Three-index inequalities that P, Q and G leave violated

Example 1: formaldehyde oxide with its C–O2 bond stretched to 2.05 Å, in the valence orbitals of 6-31G

Formaldehyde oxide (CH₂O₂, SMILES C=[O+][O-], with its heavy atoms numbered from the left), with its C–O2 bond stretched from 1.25 to 2.05 Å. Its nuclei are fixed at these points, in Å:
C 0.439 −1.529 0
O2 −0.563 0.26 0
O3 0.066 1.388 0
H4 1.52 −1.601 0
H5 −0.184 −2.409 0
We keep 18 electrons in 14 localized RHF/6-31G valence orbitals, freeze 6 core electrons and leave out everything beyond the span of the intrinsic atomic orbitals (built on a minimal ANO-RCC basis). Filled in Hartree–Fock: 1 = σ(C–O2), 2 = σ(C–H4), 3 = σ(C–H5), 4 = s(O2), 5 = pz(O2), 6 = σ(O2–O3), 7 = π(O2–O3), 8 = s(O3), 9 = pz(O3). Empty: 10 = pz(C), 11 = σ*(C–O2–O3), 12 = σ*(C–H4), 13 = σ*(C–H5), 14 = σ*(O2–O3).

H is the Hamiltonian in these orbitals, defined by its integrals rounded to doubles, and E₀ is its lowest singlet energy, in this finite basis and not the continuum. Energies are in millihartree, measured from the Hartree–Fock energy, rounded to −188.29315 hartree. Hartree–Fock means the solution that our iterations reach, which need not be the lowest. Bounds are proved, rounding errors included, and other numbers are only computed. The bounds are rounded outwards, and the windows between them come from the printed numbers. A solve can stop short of its optimum, usually by under 0.1 millihartree, so two solves of the same program can differ slightly.

A lower bound L comes from a semidefinite program that writes H − L as a sum of squares, plus terms that vanish at this electron number and spin. The P, Q and G conditions supply the squares O†O in which O is a sum of terms a_p a_q (P), of terms a†_p a†_q (Q), or of terms a†_p a_q and a constant (G). The T2′ condition supplies (C + u)†(C + u) + (C + v)(C + v)†, whose three-body parts cancel. Here C is a sum of cubic terms a†_p a_q a_r, and u and v are sums of single annihilators. The T1 condition supplies C†C + CC† with C a sum of terms a_p a_q a_r. For a singlet, T1 and T2′ each split by the spin of C, into a doublet and a quartet part. The quartet part of T2′ has no u or v, so it is plain T2. The dual program minimizes the energy over one- and two-electron density matrices that give the vanishing terms a zero mean and no allowed square a negative one. No real state need have these relaxed density matrices. A square's mean is a quadratic form in its coefficients, so each condition says that this form's matrix has no negative eigenvalue. To write it, we normal-order the terms with respect to Hartree–Fock, and count distinct products of spin-orbital operators as orthonormal.

An upper bound comes from a trial state, for which we try two or more choices of orbitals and starting point, suggested by a rough solve with the whole T2′ doublet, and keep the most promising. Apart from the bound, we compute the state's second-order perturbation correction, from a random sample of its terms if there are too many to sum.

A selected-CI trial state of about 500,000 determinants in natural orbitals gives E₀ ≤ −281.9, and second-order perturbation theory would lower its energy by less than 0.01. P, Q and G give E₀ ≥ −330.6, so the window between the bounds is 48.7 wide.

We show by hand that no state has the relaxed density matrices of P, Q and G. Any C that is cubic in creators and annihilators has {C†, C} = C†C + CC† ≥ 0, and this anticommutator is at most a two-electron operator. To find short C that violate it, we take the terms that weigh most in the lowest eigenvectors of the T1 and T2 matrices, up to 900 for each spin and symmetry, and run a beam search over sums of up to four of them. Here are a few, picked for both violation and variety, with their coefficients rounded to integers. Spin orbitals are written as an orbital's number and a spin, n is a†a, and means are in thousandths. Everything is real, so ⟨{B†, A}⟩ = ⟨{A†, B}⟩.

Inequality 1 is of type T2, on 10 = pz(C) and 13 = σ*(C–H5).
Let C = a†13↓ a13↑ a10↑.
{C†, C} = n13↓ + n10↑ n13↑ − n10↑ n13↓ − n13↑ n13↓
operator | trial state | relaxed
n13↓ | 12.18 | 17.21
n10↑ n13↑ | 4.69 | 8.15
n10↑ n13↓ | 6.71 | 11.11
n13↑ n13↓ | 8.24 | 15.49
At the relaxed density matrices:
⟨{C†, C}⟩ = 17.21 + 8.15 − 11.11 − 15.49 = −1.24
That is negative, where the trial state gives 1.92. Imposing T2′ on this triple of orbitals, with every choice of spins and any u and v, raises the lower bound by 0.02.

Inequality 2 is of type T2, on 10 = pz(C) and 12 = σ*(C–H4).
Let C = a†12↓ a12↑ a10↑.
{C†, C} = n12↓ + n10↑ n12↑ − n10↑ n12↓ − n12↑ n12↓
operator | trial state | relaxed
n12↓ | 12.30 | 17.26
n10↑ n12↑ | 4.75 | 8.20
n10↑ n12↓ | 6.78 | 11.18
n12↑ n12↓ | 8.29 | 15.47
At the relaxed density matrices:
⟨{C†, C}⟩ = 17.26 + 8.20 − 11.18 − 15.47 = −1.19
That is negative, where the trial state gives 1.98. Imposing T2′ on this triple of orbitals, with every choice of spins and any u and v, raises the lower bound by 0.02.

Inequality 3 is of type T1, on 1 = σ(C–O2), 2 = σ(C–H4), 10 = pz(C) and 12 = σ*(C–H4).
Let A = a12↑ a10↑ a2↑ and B = a12↑ a10↑ a1↑.
{A†, A} = 1 − n2↑ − n10↑ − n12↑ + n2↑ n10↑ + n2↑ n12↑ + n10↑ n12↑
{B†, B} = 1 − n1↑ − n10↑ − n12↑ + n1↑ n10↑ + n1↑ n12↑ + n10↑ n12↑
{A†, B} = −a†2↑ a1↑ + n10↑ a†2↑ a1↑ + n12↑ a†2↑ a1↑
operator | trial state | relaxed
n2↑ | 975.97 | 969.70
n10↑ | 460.30 | 429.37
n12↑ | 12.30 | 17.26
n2↑ n10↑ | 450.20 | 413.45
n2↑ n12↑ | 2.28 | 0.60
n10↑ n12↑ | 4.75 | 8.20
a†2↑ a1↑ | 52.36 | 51.90
n10↑ a†2↑ a1↑ | 18.05 | 17.27
n12↑ a†2↑ a1↑ | −0.22 | −0.53
n1↑ | 744.34 | 748.50
n1↑ n10↑ | 372.36 | 343.69
n1↑ n12↑ | 8.50 | 8.95
At the relaxed density matrices:
⟨{A†, A}⟩ = 1000 − 969.70 − 429.37 − 17.26 + 413.45 + 0.60 + 8.20 = 5.92
⟨{B†, B}⟩ = 1000 − 748.50 − 429.37 − 17.26 + 343.69 + 8.95 + 8.20 = 165.71
⟨{A†, B}⟩ = −51.90 + 17.27 − 0.53 = −35.16
Take C = 5A + B. Then ⟨{C†, C}⟩ = 25·5.92 + 165.71 − 10·35.16 = −37.89.
That is negative, where the trial state gives 39.87. Imposing T1 on these triples of orbitals, with every choice of spins, raises the lower bound by 0.05.

Inequality 4 is of type T1, on 1 = σ(C–O2), 2 = σ(C–H4), 3 = σ(C–H5), 10 = pz(C) and 12 = σ*(C–H4).
Let A = a12↑ a10↑ a2↓, B = a12↑ a3↑ a10↓ and D = a12↑ a10↑ a1↓.
{A†, A} = 1 − n10↑ − n12↑ − n2↓ + n10↑ n12↑ + n2↓ n10↑ + n2↓ n12↑
{B†, B} = 1 − n3↑ − n12↑ − n10↓ + n3↑ n12↑ + n3↑ n10↓ + n10↓ n12↑
{D†, D} = 1 − n10↑ − n12↑ − n1↓ + n10↑ n12↑ + n1↓ n10↑ + n1↓ n12↑
{A†, B} = a†10↑ a†2↓ a10↓ a3↑
{A†, D} = −a†2↓ a1↓ + n10↑ a†2↓ a1↓ + n12↑ a†2↓ a1↓
{B†, D} = a†3↑ a†10↓ a1↓ a10↑
operator | trial state | relaxed
n10↑ | 460.30 | 429.37
n12↑ | 12.30 | 17.26
n2↓ | 975.97 | 969.70
n10↑ n12↑ | 4.75 | 8.20
n2↓ n10↑ | 447.33 | 411.11
n2↓ n12↑ | 2.69 | 1.08
a†10↑ a†2↓ a10↓ a3↑ | −2.83 | 1.64
a†2↓ a1↓ | 52.36 | 51.90
n10↑ a†2↓ a1↓ | 32.89 | 31.20
n12↑ a†2↓ a1↓ | −0.08 | −1.17
n3↑ | 977.80 | 971.29
n10↓ | 460.30 | 429.37
n3↑ n12↑ | 11.31 | 9.23
n3↑ n10↓ | 448.47 | 411.95
n10↓ n12↑ | 6.78 | 11.18
a†3↑ a†10↓ a1↓ a10↑ | 13.63 | 13.78
n1↓ | 744.34 | 748.50
n1↓ n10↑ | 299.25 | 276.34
n1↓ n12↑ | 8.79 | 9.52
At the relaxed density matrices:
⟨{A†, A}⟩ = 1000 − 429.37 − 17.26 − 969.70 + 8.20 + 411.11 + 1.08 = 4.06
⟨{B†, B}⟩ = 1000 − 971.29 − 17.26 − 429.37 + 9.23 + 411.95 + 11.18 = 14.44
⟨{D†, D}⟩ = 1000 − 429.37 − 17.26 − 748.50 + 8.20 + 276.34 + 9.52 = 98.93
⟨{A†, B}⟩ = 1.64
⟨{A†, D}⟩ = −51.90 + 31.20 − 1.17 = −21.87
⟨{B†, D}⟩ = 13.78
Take C = 4A − B + D. Then ⟨{C†, C}⟩ = 16·4.06 + 14.44 + 98.93 − 8·1.64 − 8·21.87 − 2·13.78 = −37.31.
That is negative, where the trial state gives 50.19. Imposing T1 on these triples of orbitals, with every choice of spins, raises the lower bound by 0.15.

Inequality 5 is of type T1, on 1 = σ(C–O2), 3 = σ(C–H5), 11 = σ*(C–O2–O3), 13 = σ*(C–H5) and 14 = σ*(O2–O3).
Let A = a13↑ a3↑ a1↑, B = a13↑ a11↑ a3↑ and D = a14↑ a13↑ a3↑.
{A†, A} = 1 − n1↑ − n3↑ − n13↑ + n1↑ n3↑ + n1↑ n13↑ + n3↑ n13↑
{B†, B} = 1 − n3↑ − n11↑ − n13↑ + n3↑ n11↑ + n3↑ n13↑ + n11↑ n13↑
{D†, D} = 1 − n3↑ − n13↑ − n14↑ + n3↑ n13↑ + n3↑ n14↑ + n13↑ n14↑
{A†, B} = a†1↑ a11↑ − n3↑ a†1↑ a11↑ − n13↑ a†1↑ a11↑
{A†, D} = −a†1↑ a14↑ + n3↑ a†1↑ a14↑ + n13↑ a†1↑ a14↑
{B†, D} = a†11↑ a14↑ − n3↑ a†11↑ a14↑ − n13↑ a†11↑ a14↑
operator | trial state | relaxed
n1↑ | 744.3 | 748.5
n3↑ | 977.8 | 971.3
n13↑ | 12.2 | 17.2
n1↑ n3↑ | 725.4 | 728.1
n1↑ n13↑ | 8.4 | 8.7
n3↑ n13↑ | 2.3 | 0.7
a†1↑ a11↑ | −224.3 | −222.8
n3↑ a†1↑ a11↑ | −221.8 | −223.1
n13↑ a†1↑ a11↑ | −2.5 | −2.1
a†1↑ a14↑ | 80.0 | 76.4
n3↑ a†1↑ a14↑ | 79.1 | 76.7
n13↑ a†1↑ a14↑ | 0.9 | 0.9
n11↑ | 280.5 | 281.3
n3↑ n11↑ | 268.0 | 263.2
n11↑ n13↑ | 3.5 | 8.6
a†11↑ a14↑ | −85.6 | −86.0
n3↑ a†11↑ a14↑ | −81.2 | −80.8
n13↑ a†11↑ a14↑ | −1.0 | −0.2
n14↑ | 64.4 | 71.6
n3↑ n14↑ | 61.8 | 61.2
n13↑ n14↑ | 0.8 | 8.0
At the relaxed density matrices:
⟨{A†, A}⟩ = 1000 − 748.5 − 971.3 − 17.2 + 728.1 + 8.7 + 0.7 = 0.5
⟨{B†, B}⟩ = 1000 − 971.3 − 281.3 − 17.2 + 263.2 + 0.7 + 8.6 = 2.7
⟨{D†, D}⟩ = 1000 − 971.3 − 17.2 − 71.6 + 0.7 + 61.2 + 8.0 = 9.8
⟨{A†, B}⟩ = −222.8 + 223.1 + 2.1 = 2.4
⟨{A†, D}⟩ = −76.4 + 76.7 + 0.9 = 1.2
⟨{B†, D}⟩ = −86.0 + 80.8 + 0.2 = −5.0
Take C = 2A − 2B − D. Then ⟨{C†, C}⟩ = 4·0.5 + 4·2.7 + 9.8 − 8·2.4 − 4·1.2 − 4·5.0 = −21.4.
That is negative, where the trial state gives 17.3. Imposing T1 on these triples of orbitals, with every choice of spins, raises the lower bound by 0.07.

Inequality 6 is of type T2, on 2 = σ(C–H4), 3 = σ(C–H5), 12 = σ*(C–H4) and 13 = σ*(C–H5).
Let A = a†13↓ a12↓ a2↑, B = a†2↓ a12↓ a2↑ and D = a†3↓ a2↓ a2↑.
{A†, A} = n13↓ + n2↑ n12↓ − n2↑ n13↓ − n12↓ n13↓
{B†, B} = n2↓ − n2↑ n2↓ + n2↑ n12↓ − n2↓ n12↓
{D†, D} = n3↓ + n2↑ n2↓ − n2↑ n3↓ − n2↓ n3↓
{A†, B} = a†2↓ a13↓ − n2↑ a†2↓ a13↓ − n12↓ a†2↓ a13↓
{A†, D} = a†3↓ a†12↓ a13↓ a2↓
{B†, D} = 0
operator | trial state | relaxed
n13↓ | 12.18 | 17.21
n2↑ n12↓ | 2.69 | 1.08
n2↑ n13↓ | 11.33 | 9.14
n12↓ n13↓ | 0.24 | 7.86
a†2↓ a13↓ | −6.75 | −3.75
n2↑ a†2↓ a13↓ | −7.38 | −8.05
n12↓ a†2↓ a13↓ | −0.09 | 0.34
a†3↓ a†12↓ a13↓ a2↓ | −3.98 | −5.51
n2↓ | 975.97 | 969.70
n2↑ n2↓ | 960.69 | 956.01
n2↓ n12↓ | 2.28 | 0.60
n3↓ | 977.80 | 971.29
n2↑ n3↓ | 954.90 | 948.68
n2↓ n3↓ | 954.35 | 948.88
At the relaxed density matrices:
⟨{A†, A}⟩ = 17.21 + 1.08 − 9.14 − 7.86 = 1.29
⟨{B†, B}⟩ = 969.70 − 956.01 + 1.08 − 0.60 = 14.17
⟨{D†, D}⟩ = 971.29 + 956.01 − 948.68 − 948.88 = 29.74
⟨{A†, B}⟩ = −3.75 + 8.05 − 0.34 = 3.96
⟨{A†, D}⟩ = −5.51
Take C = 5A − B + D. Then ⟨{C†, C}⟩ = 25·1.29 + 14.17 + 29.74 − 10·3.96 − 10·5.51 = −18.54.
That is negative, where the trial state gives 80.43. Imposing T2′ on these triples of orbitals, with every choice of spins and any u and v, raises the lower bound by 0.04.

Now we try longer operators. For each condition below we find the lowest eigenvector of its whole matrix at the relaxed density matrices of P, Q and G. We rank its cubic terms by their squared coefficient times their diagonal element's height above that eigenvalue. We take the highest, with every choice of spins on the same orbitals, and impose the condition on those alone, with any u and v for T2′. The eigenvalues are those of that smaller matrix, in thousandths. A negative eigenvalue is a violation, and any above −0.05 is shown as 0.

T1 doublet:
cubic terms | lowest eigenvalue | fifth | E₀ ≥ | gain
14 | −1.1 | 0 | −330.6 | 0.0
41 | −10.8 | 0 | −330.5 | 0.1
136 | −15.7 | −5.2 | −328.6 | 2.0
910 (all) | −17.5 | −13.5 | −314.2 | 16.4

T2 quartet:
cubic terms | lowest eigenvalue | fifth | E₀ ≥ | gain
10 | 0 | 0 | −330.6 | 0.0
30 | −4.8 | 0 | −330.6 | 0.0
100 | −13.7 | 0 | −330.1 | 0.5
300 | −17.8 | −7.7 | −324.1 | 6.5
1274 (all) | −18.3 | −12.8 | −313.9 | 16.7

T2′ doublet:
cubic terms | lowest eigenvalue | fifth | E₀ ≥ | gain
17 | 0 | 0 | −330.6 | 0.0
50 | −5.1 | 0 | −330.6 | 0.0
155 | −34.1 | −8.6 | −323.6 | 7.0
418 | −46.3 | −18.6 | −312.2 | 18.4
2744 (all) | −51.0 | −37.3 | −288.0 | 42.6

Example 2: cyclopropanone with its C4–H8 bond stretched to 2.50 Å, in the valence orbitals of 6-31G

The definitions and methods carry over from above, with every symbol now referring to this example.

Cyclopropanone (C₃H₄O, SMILES O=C1CC1, with its heavy atoms numbered from the left), with its C4–H8 bond stretched from 1.08 to 2.50 Å. Its nuclei are fixed at these points, in Å:
O −0.028 0.011 1.588
C2 −0.036 0.02 0.399
C3 −0.025 0.799 −0.838
C4 −0.064 −0.739 −0.85
H5 0.889 1.29 −1.138
H6 −0.916 1.336 −1.126
H7 −0.982 −1.225 −1.145
H8 1.99 −1.972 −1.562
We keep 22 electrons in 20 localized RHF/6-31G valence orbitals, freeze 8 core electrons and leave out everything beyond the span of the intrinsic atomic orbitals (built on a minimal ANO-RCC basis). Filled in Hartree–Fock: 1 = sp(O), 2 = p(O), 3 = σ(O–C2), 4 = π(O–C2), 5 = σ(C2–C3), 6 = σ(C2–C4), 7 = σ(C3–C4), 8 = σ(C3–H5), 9 = σ(C3–H6), 10 = σ(C4–H7), 11 = σ(C4–H8). Empty: 12 = σ*(O–C2), 13 = π*(O–C2), 14 = σ*(C2–C3), 15 = σ*(C2–C4), 16 = σ*(C3–C4), 17 = σ*(C3–H5), 18 = σ*(C3–H6), 19 = σ*(C4–H7), 20 = σ*(C4–H8).

Energies are in millihartree, measured from the Hartree–Fock energy, rounded to −190.40250 hartree.

A selected-CI trial state of about 1 million determinants in localized orbitals gives E₀ ≤ −324.2, and second-order perturbation theory would lower its energy by 1.6. P, Q and G give E₀ ≥ −432.1, so the window between the bounds is 107.9 wide.

Inequality 1 is of type T1, on 2 = p(O), 5 = σ(C2–C3) and 14 = σ*(C2–C3).
Let C = a14↑ a5↑ a2↑.
{C†, C} = 1 − n2↑ − n5↑ − n14↑ + n2↑ n5↑ + n2↑ n14↑ + n5↑ n14↑
operator | trial state | relaxed
n2↑ | 989.2 | 963.0
n5↑ | 983.2 | 967.9
n14↑ | 16.1 | 23.2
n2↑ n5↑ | 972.5 | 935.8
n2↑ n14↑ | 13.2 | 13.7
n5↑ n14↑ | 5.5 | 2.5
At the relaxed density matrices:
⟨{C†, C}⟩ = 1000 − 963.0 − 967.9 − 23.2 + 935.8 + 13.7 + 2.5 = −2.1
That is negative, where the trial state gives 2.7. Imposing T1 on this triple of orbitals, with every choice of spins, raises the lower bound by 0.05.

Inequality 2 is of type T1, on 10 = σ(C4–H7), 19 = σ*(C4–H7) and 20 = σ*(C4–H8).
Let C = a20↑ a19↑ a10↓.
{C†, C} = 1 − n19↑ − n20↑ − n10↓ + n19↑ n20↑ + n10↓ n19↑ + n10↓ n20↑
operator | trial state | relaxed
n19↑ | 11.68 | 18.57
n20↑ | 185.73 | 219.18
n10↓ | 988.33 | 981.28
n19↑ n20↑ | 2.05 | 7.03
n10↓ n19↑ | 3.22 | 2.27
n10↓ n20↑ | 182.88 | 208.96
At the relaxed density matrices:
⟨{C†, C}⟩ = 1000 − 18.57 − 219.18 − 981.28 + 7.03 + 2.27 + 208.96 = −0.77
That is negative, where the trial state gives 2.41. Imposing T1 on this triple of orbitals, with every choice of spins, raises the lower bound by less than 0.01.

Inequality 3 is of type T2, on 5 = σ(C2–C3), 9 = σ(C3–H6), 18 = σ*(C3–H6) and 20 = σ*(C4–H8).
Let A = a†20↓ a18↑ a9↑ and B = a†20↓ a18↑ a5↑.
{A†, A} = n20↓ + n9↑ n18↑ − n9↑ n20↓ − n18↑ n20↓
{B†, B} = n20↓ + n5↑ n18↑ − n5↑ n20↓ − n18↑ n20↓
{A†, B} = n18↑ a†9↑ a5↑ − n20↓ a†9↑ a5↑
operator | trial state | relaxed
n20↓ | 185.73 | 219.18
n9↑ n18↑ | 2.70 | 3.31
n9↑ n20↓ | 183.49 | 211.93
n18↑ n20↓ | 2.98 | 11.15
n18↑ a†9↑ a5↑ | 0.57 | 0.96
n20↓ a†9↑ a5↑ | −0.33 | −2.05
n5↑ n18↑ | 11.19 | 11.22
n5↑ n20↓ | 181.15 | 206.91
At the relaxed density matrices:
⟨{A†, A}⟩ = 219.18 + 3.31 − 211.93 − 11.15 = −0.59
⟨{B†, B}⟩ = 219.18 + 11.22 − 206.91 − 11.15 = 12.34
⟨{A†, B}⟩ = 0.96 + 2.05 = 3.01
Take C = 3A − B. Then ⟨{C†, C}⟩ = −9·0.59 + 12.34 − 6·3.01 = −11.03.
That is negative, where the trial state gives 25.03. Imposing T2′ on these triples of orbitals, with every choice of spins and any u and v, raises the lower bound by less than 0.01.

Inequality 4 is of type T1, on 2 = p(O), 6 = σ(C2–C4), 14 = σ*(C2–C3) and 15 = σ*(C2–C4).
Let A = a15↑ a6↑ a2↑ and B = a14↑ a6↑ a2↑.
{A†, A} = 1 − n2↑ − n6↑ − n15↑ + n2↑ n6↑ + n2↑ n15↑ + n6↑ n15↑
{B†, B} = 1 − n2↑ − n6↑ − n14↑ + n2↑ n6↑ + n2↑ n14↑ + n6↑ n14↑
{A†, B} = −a†15↑ a14↑ + n2↑ a†15↑ a14↑ + n6↑ a†15↑ a14↑
operator | trial state | relaxed
n2↑ | 989.2 | 963.0
n6↑ | 984.4 | 969.3
n15↑ | 18.6 | 25.8
n2↑ n6↑ | 973.7 | 938.0
n2↑ n15↑ | 15.2 | 15.7
n6↑ n15↑ | 7.2 | 3.8
a†15↑ a14↑ | −2.5 | −2.1
n2↑ a†15↑ a14↑ | 0.0 | 4.1
n6↑ a†15↑ a14↑ | −2.1 | −1.1
n14↑ | 16.1 | 23.2
n2↑ n14↑ | 13.2 | 13.7
n6↑ n14↑ | 15.2 | 16.3
At the relaxed density matrices:
⟨{A†, A}⟩ = 1000 − 963.0 − 969.3 − 25.8 + 938.0 + 15.7 + 3.8 = −0.6
⟨{B†, B}⟩ = 1000 − 963.0 − 969.3 − 23.2 + 938.0 + 13.7 + 16.3 = 12.5
⟨{A†, B}⟩ = 2.1 + 4.1 − 1.1 = 5.1
Take C = 2A − B. Then ⟨{C†, C}⟩ = −4·0.6 + 12.5 − 4·5.1 = −10.3.
That is negative, where the trial state gives 26.4. Imposing T1 on these triples of orbitals, with every choice of spins, raises the lower bound by 0.07.

Inequality 5 is of type T2, on 6 = σ(C2–C4), 7 = σ(C3–C4), 10 = σ(C4–H7), 16 = σ*(C3–C4) and 19 = σ*(C4–H7).
Let A = a†10↓ a7↓ a10↑, B = a†19↓ a16↓ a10↑ and D = a†6↓ a7↓ a10↑.
{A†, A} = n10↓ + n7↓ n10↑ − n10↑ n10↓ − n7↓ n10↓
{B†, B} = n19↓ + n10↑ n16↓ − n10↑ n19↓ − n16↓ n19↓
{D†, D} = n6↓ − n6↓ n10↑ + n7↓ n10↑ − n6↓ n7↓
{A†, B} = a†7↓ a†19↓ a16↓ a10↓
{A†, D} = a†6↓ a10↓ − n10↑ a†6↓ a10↓ − n7↓ a†6↓ a10↓
{B†, D} = a†6↓ a†16↓ a19↓ a7↓
operator | trial state | relaxed
n10↓ | 988.33 | 981.28
n7↓ n10↑ | 971.01 | 960.75
n10↑ n10↓ | 984.74 | 979.68
n7↓ n10↓ | 970.46 | 960.76
a†7↓ a†19↓ a16↓ a10↓ | 4.45 | 6.45
a†6↓ a10↓ | 1.79 | 3.04
n10↑ a†6↓ a10↓ | 1.14 | 2.84
n7↓ a†6↓ a10↓ | 1.69 | 3.60
n19↓ | 11.68 | 18.57
n10↑ n16↓ | 18.94 | 19.84
n10↑ n19↓ | 3.22 | 2.27
n16↓ n19↓ | 0.33 | 8.53
a†6↓ a†16↓ a19↓ a7↓ | −0.11 | −0.69
n6↓ | 984.36 | 969.31
n6↓ n10↑ | 973.52 | 958.77
n6↓ n7↓ | 966.69 | 948.15
At the relaxed density matrices:
⟨{A†, A}⟩ = 981.28 + 960.75 − 979.68 − 960.76 = 1.59
⟨{B†, B}⟩ = 18.57 + 19.84 − 2.27 − 8.53 = 27.61
⟨{D†, D}⟩ = 969.31 − 958.77 + 960.75 − 948.15 = 23.14
⟨{A†, B}⟩ = 6.45
⟨{A†, D}⟩ = 3.04 − 2.84 − 3.60 = −3.40
⟨{B†, D}⟩ = −0.69
Take C = 8A − 2B + D. Then ⟨{C†, C}⟩ = 64·1.59 + 4·27.61 + 23.14 − 32·6.45 − 16·3.40 + 4·0.69 = −22.70.
That is negative, where the trial state gives 229.80. Imposing T2′ on these triples of orbitals, with every choice of spins and any u and v, raises the lower bound by 0.03.

Inequality 6 is of type T2, on 2 = p(O), 4 = π(O–C2), 6 = σ(C2–C4), 11 = σ(C4–H8), 12 = σ*(O–C2), 13 = π*(O–C2), 15 = σ*(C2–C4) and 20 = σ*(C4–H8).
Let A = a†13↑ a15↑ a6↑, B = a†4↑ a6↑ a2↑, D = a†13↑ a12↑ a6↑ and F = a†20↑ a15↑ a11↑.
{A†, A} = n13↑ − n6↑ n13↑ + n6↑ n15↑ − n13↑ n15↑
{B†, B} = n4↑ − n2↑ n4↑ + n2↑ n6↑ − n4↑ n6↑
{D†, D} = n13↑ + n6↑ n12↑ − n6↑ n13↑ − n12↑ n13↑
{F†, F} = n20↑ + n11↑ n15↑ − n11↑ n20↑ − n15↑ n20↑
{A†, B} = −a†4↑ a†15↑ a13↑ a2↑
{A†, D} = n6↑ a†15↑ a12↑ − n13↑ a†15↑ a12↑
{A†, F} = −a†6↑ a†20↑ a13↑ a11↑
{B†, D} = −a†2↑ a†13↑ a12↑ a4↑
{B†, F} = 0
{D†, F} = 0
operator | trial state | relaxed
n13↑ | 44.35 | 68.88
n6↑ n13↑ | 42.56 | 57.30
n6↑ n15↑ | 7.18 | 3.81
n13↑ n15↑ | 1.72 | 11.03
a†4↑ a†15↑ a13↑ a2↑ | −7.06 | −12.51
n6↑ a†15↑ a12↑ | −1.22 | −0.19
n13↑ a†15↑ a12↑ | −0.27 | −3.24
a†6↑ a†20↑ a13↑ a11↑ | −4.50 | −9.96
n4↑ | 961.26 | 951.06
n2↑ n4↑ | 952.02 | 917.48
n2↑ n6↑ | 973.68 | 938.00
n4↑ n6↑ | 946.38 | 927.56
a†2↑ a†13↑ a12↑ a4↑ | −0.04 | −0.09
n6↑ n12↑ | 11.10 | 10.38
n12↑ n13↑ | 2.03 | 6.07
n20↑ | 185.73 | 219.18
n11↑ n15↑ | 13.67 | 17.07
n11↑ n20↑ | 14.74 | 45.28
n15↑ n20↑ | 3.23 | 10.00
At the relaxed density matrices:
⟨{A†, A}⟩ = 68.88 − 57.30 + 3.81 − 11.03 = 4.36
⟨{B†, B}⟩ = 951.06 − 917.48 + 938.00 − 927.56 = 44.02
⟨{D†, D}⟩ = 68.88 + 10.38 − 57.30 − 6.07 = 15.89
⟨{F†, F}⟩ = 219.18 + 17.07 − 45.28 − 10.00 = 180.97
⟨{A†, B}⟩ = 12.51
⟨{A†, D}⟩ = −0.19 + 3.24 = 3.05
⟨{A†, F}⟩ = 9.96
⟨{B†, D}⟩ = 0.09
Take C = 15A − 4B − 3D − F. Then ⟨{C†, C}⟩ = 225·4.36 + 16·44.02 + 9·15.89 + 180.97 − 120·12.51 − 90·3.05 − 30·9.96 + 24·0.09 = −63.04.
That is negative, where the trial state gives 1599.32. Imposing T2′ on these triples of orbitals, with every choice of spins and any u and v, raises the lower bound by less than 0.01.

Now we try longer operators.

T2′ doublet:
cubic terms | lowest eigenvalue | fifth | E₀ ≥ | gain
13 | 0 | 0 | −432.1 | 0.0
42 | −5.1 | 0 | −432.1 | 0.0
150 | −22.0 | −0.7 | −430.3 | 1.8
464 | −36.7 | −9.5 | −420.7 | 11.4
1505 | −48.4 | −24.0 | −386.4 | 45.7
4226 | −54.8 | −38.8 | −350.2 | 81.9
8000 (all) | −56.0 | −44.1 | −330.2 | 101.9